The band edge of a layered potential

(a) A particle on the line has H = −d²/dx² + V (ħ²/2m = 1). V is periodic, and each period has layers of widths w = (1, 1/4, 1/4) and heights h = (0, 2, 8). Enclose the bottom E₀ of the spectrum.
(b) As in (a), with h = (0, 4, 8).
(c) As in (a), with h = (0, 6, 8).

Bounds are rounded outwards (lower ones down, upper ones up), the free gap is rounded down, and the rank-one test's sum is rounded up. Percentages come from the rounded numbers as printed.

(a) The bottom belongs to a periodic function, and H ≥ V + W′ − W² for any W. The mean of V is μ = (1/2 + 2)/(3/2) = 5/3, an upper bound. With W′ = μ − V, W passes the interfaces at 0, 5/3, 19/12, 0 plus a constant, so centring it gives E₀ ≥ 5/3 − (5/6)² = 35/36 > 0.9722.

On one period −d²/dx² ≥ Δ(1 − |1⟩⟨1|), with Δ ≤ 4π²/(Σw)², the free gap, and |1⟩ the normalized constant. By Cauchy–Schwarz, H ≥ E if E < Δ and Σw/(h + Δ − E) ≤ Σw/Δ. Here 16π²/9 > 17 = Δ, and E = 5/4 passes the rank-one test: 4/63 + 1/71 + 1/95 ≤ 0.08811 ≤ 3/34. So E₀ ≥ 5/4 = 1.25.

For an upper bound let g be periodic with mean zero and g″ = V − μ, so that ∫Vg = −∫g′². At depth t in each layer, the first-order correction is
  g = −19/144 + 23t/24 − 5t²/6: ∫g′² = 427/1728, ∫g² = 23/2304
  g = −1/144 − 17t/24 + t²/6: ∫g′² = 769/6912, ∫g² = 2981/1105920
  g = −25/144 − 5t/8 + 19t²/6: ∫g′² = 409/6912, ∫g² = 9641/1105920
In all ∫g′² = 481/1152, ∫g² = 11831/552960 and ∫(V − μ)g² = 1637/41472. So 1 + (5/6)g gives E₀ ≤ 5/3 + (−16835/41472 + 40925/1492992)/(3/2 + 59155/3981312) < 1.4168.

So 1.2500 ≤ E₀ ≤ 1.4168, a gap of 66% of the depth below V's mean (0.252). Numerically (uncertified) E₀ ≈ 1.41502. On the same scale the lower bounds 0.9722 and 1.2500 miss it by 176% and 65%, and the upper bounds 1.6667 and 1.4168 by 100% and 0.71%.

(b) The mean of V is μ = (1 + 2)/(3/2) = 2, an upper bound. With W′ = μ − V, W passes the interfaces at 0, 2, 3/2, 0 plus a constant, so centring it gives E₀ ≥ 2 − 1² = 1.

Here 16π²/9 > 17 = Δ, and E = 38/25 passes the rank-one test: 25/387 + 25/1948 + 25/2348 ≤ 0.08809 ≤ 3/34. So E₀ ≥ 38/25 = 1.52.

At depth t in each layer, the first-order correction is
  g = −1/8 + 13t/12 − t²: ∫g′² = 49/144, ∫g² = 113/8640
  g = −1/24 − 11t/12 + t²: ∫g′² = 67/576, ∫g² = 1429/276480
  g = −5/24 − 5t/12 + 3t²: ∫g′² = 43/576, ∫g² = 2761/276480
In all ∫g′² = 17/32, ∫g² = 1301/46080 and ∫(V − μ)g² = 127/2880. So 1 + (5/6)g gives E₀ ≤ 2 + (−595/1152 + 635/20736)/(3/2 + 6505/331776) < 1.6803.

So 1.5200 ≤ E₀ ≤ 1.6803, a gap of 50% of the depth below V's mean (0.322). Numerically (uncertified) E₀ ≈ 1.67767. On the same scale the lower bounds 1.0000 and 1.5200 miss it by 210% and 49%, and the upper bounds 2.0000 and 1.6803 by 100% and 0.82%.

(c) The mean of V is μ = (3/2 + 2)/(3/2) = 7/3, an upper bound. With W′ = μ − V, W passes the interfaces at 0, 7/3, 17/12, 0 plus a constant, so centring it gives E₀ ≥ 7/3 − (7/6)² = 35/36 > 0.9722.

Here 16π²/9 > 17 = Δ, and E = 7/4 passes the rank-one test: 4/61 + 1/85 + 1/93 ≤ 0.0881 ≤ 3/34. So E₀ ≥ 7/4 = 1.75.

At depth t in each layer, the first-order correction is
  g = −17/144 + 29t/24 − 7t²/6: ∫g′² = 787/1728, ∫g² = 593/34560
  g = −11/144 − 9t/8 + 11t²/6: ∫g′² = 889/6912, ∫g² = 3167/368640
  g = −35/144 − 5t/24 + 17t²/6: ∫g′² = 721/6912, ∫g² = 467/40960
In all ∫g′² = 793/1152, ∫g² = 20543/552960 and ∫(V − μ)g² = 11627/207360. So 1 + (5/6)g gives E₀ ≤ 7/3 + (−27755/41472 + 58135/1492992)/(3/2 + 102715/3981312) < 1.9203.

So 1.7500 ≤ E₀ ≤ 1.9203, a gap of 41% of the depth below V's mean (0.416). Numerically (uncertified) E₀ ≈ 1.91717. On the same scale the lower bounds 0.9722 and 1.7500 miss it by 227% and 40%, and the upper bounds 2.3334 and 1.9203 by 100% and 0.75%.